Lower bounds from spin-reflection positivity for a C₁₄H₁₄ non-Kekulé diradical with one hexagon in the Pariser–Parr–Pople model

The molecule is C₁₄H₁₄, with the SMILES [CH2]C(=C)C(=C)C([CH2])=Cc1ccccc1. Its 14 carbons, numbered in that order, have one π orbital each, and the 14 bonds are 1–2–3, 4–5, 6–7, 8–9–…–14, 2–4, 4–6, 6–8 and 9–14. The Hamiltonian is H = −t Σ hᵢⱼ + U Σ nᵢ↑nᵢ↓ + Σ Vᵢⱼ(nᵢ − 1)(nⱼ − 1), where hᵢⱼ = Σσ (c†ᵢσ cⱼσ + h.c.) hops along a bond. Here t = 2.4 eV and U = 11.13 eV. The geometry is idealized as flat, with bonds of 1.4 Å, regular rings, radial bonds from the rings and 120° angles in the chains; 1–2–4–5, 2–4–6–8, 4–6–8–9 and 6–8–9–14 are trans. The last sum has each pair of atoms once. At r Å apart, Vᵢⱼ is the Mataga–Nishimoto form U/(1 + Ur/14.4) rounded to 0.01 eV, which at the shortest distances gives 5.35 eV at 1.40 Å, 3.87 eV at 2.425 Å and 3.52 eV at 2.80 Å.

E(M) is the lowest energy of this finite lattice model with 14 π electrons and Sᶻ = M, that is, with total spin at least M. We certify these energies and the spin gap.

Bounds are rounded outwards (lower ones down, upper ones up), unless marked ≈. Differences and percentages come from the printed numbers, and errors marked < are rounded up.

Atoms 1, 3, 4, 7, 8, 10, 12 and 14 form one sublattice, against six in the other, and we start from half the difference, M = 1. Exchange particles and holes for the down spins, with a sign on one sublattice. A state becomes a 3003×3003 matrix W, indexed by the occupations a of eight up electrons and b of eight down holes. H acts as L(W) = TW + WT + D∘W, where T is the spinless hopping, ∘ multiplies entries, and D(a, b) = ½Σᵢⱼ Vᵢⱼ(aᵢ − bᵢ)(aⱼ − bⱼ) with Vᵢᵢ = 11.13 eV. Moving one electron from atom 1 to 2 costs D = 11.13 − 5.35 = 5.78 eV. The matrix V has no eigenvalue below 4.52 eV, so the cross term −a·Vb is minus a Gram matrix.

Replacing a Hermitian W by |W| can't raise that term and changes no other, so some lowest state has W₀ ⪰ 0 (Lieb). If W ≻ 0 and L(W) ⪰ eW, then E(1) tr(W₀W) = tr(W₀L(W)) ≥ e tr(W₀W). This matrix form of Barta's bound needs only 3003×3003 factorizations for 9,018,009 amplitudes. The Hückel levels are ±5.392, ±4.864, ±3.596, ±2.640, ±2.400, ±1.500 and 0 (twice) eV. W = 1 has L(W) = 2T, so the lowest eight give e ≈ 2×(−20.392) = −40.784 eV. The best determinant found gives −22.3329 eV and a converged Lanczos vector −24.8453 eV. Errors below are measured from the latter, as shares of the correlation energy between the two, 2.5124 eV.

The matrix exp(−βT) is a projected spin-density-wave state, and multiplying its entries by exp(−gD), a Jastrow factor, keeps it positive (β and g are in 1/eV). With tr W² = 1 and δ = 10⁻⁷ added to the diagonal, the largest e and the Rayleigh quotient bracket E(1) (a dash is below −100):

β | g = 0 | g = 0.05 | g = 0.07
0.3 | [−85, −22.0] | [−27.4, −21.3] | [−28.1, −20.5]
0.5 | [–, −22.2] | [−32.7, −23.5] | [−26.3, −23.4]
1.5 | [–, −20.7] | [−89, −23.7] | [−69, −24.27]

The best lower bound here, at β = 0.5 and g = 0.07, errs by 58%, and the best upper bound, at β = 1.5 and g = 0.07, by 23%. The latter state's own lower bound is worse than that of W = 1. Lanczos vectors grown from W = 1 needn't be positive, so δ is tuned for their lower bounds.

steps | least eigenvalue of W | δ | E(1) ≥ | error | E(1) ≤ | error
8 | −0.01 | 0.03 | −27.70 | 114% | −23.508 | 53%
16 | −0.01 | 0.3 | −36.29 | 456% | −24.804 | 1.6%
32 | −3×10⁻⁵ | 10⁻⁴ | −30.66 | 231% | −24.8453 | <0.004%

After 128 Lanczos steps, W's eigenvalues begin 0.833, 0.231, 0.203, 0.192 and 0.177, and 308 of the 3003 are below 10⁻⁷. With δ = 10⁻¹⁰ it proves −24.8466 ≤ E(1) ≤ −24.8453 eV, in 410 s. Other sectors go the same way.

M | size of W | free electrons | E(M) ≥ | E(M) ≤ | E(M) − E(M − 1)
0 | 3432 | −40.784 | −24.8454 | −24.8453 | –
1 | 3003 | −40.784 | −24.8466 | −24.8453 | [−0.0013, 0.0001]
2 | 2002 | −37.784 | −23.1433 | −23.1427 | [1.7020, 1.7039]
3 | 1001 | −32.984 | −20.2324 | −20.2322 | [2.9103, 2.9111]
4 | 364 | −27.704 | −16.4412 | −16.4411 | [3.7910, 3.7913]
5 | 91 | −20.512 | −12.0734 | −12.0733 | [4.3677, 4.3679]
6 | 14 | −10.784 | −6.2828 | −6.2827 | [5.7905, 5.7907]
7 | 1 | 0.000 | 0.0000 | 0.0000 | [6.2827, 6.2828]

So E(1) belongs to a triplet, no state lies more than 0.0001 eV below it, and the lowest state of higher spin is 1.7020 to 1.7039 eV above it, against 3.000 eV for free electrons.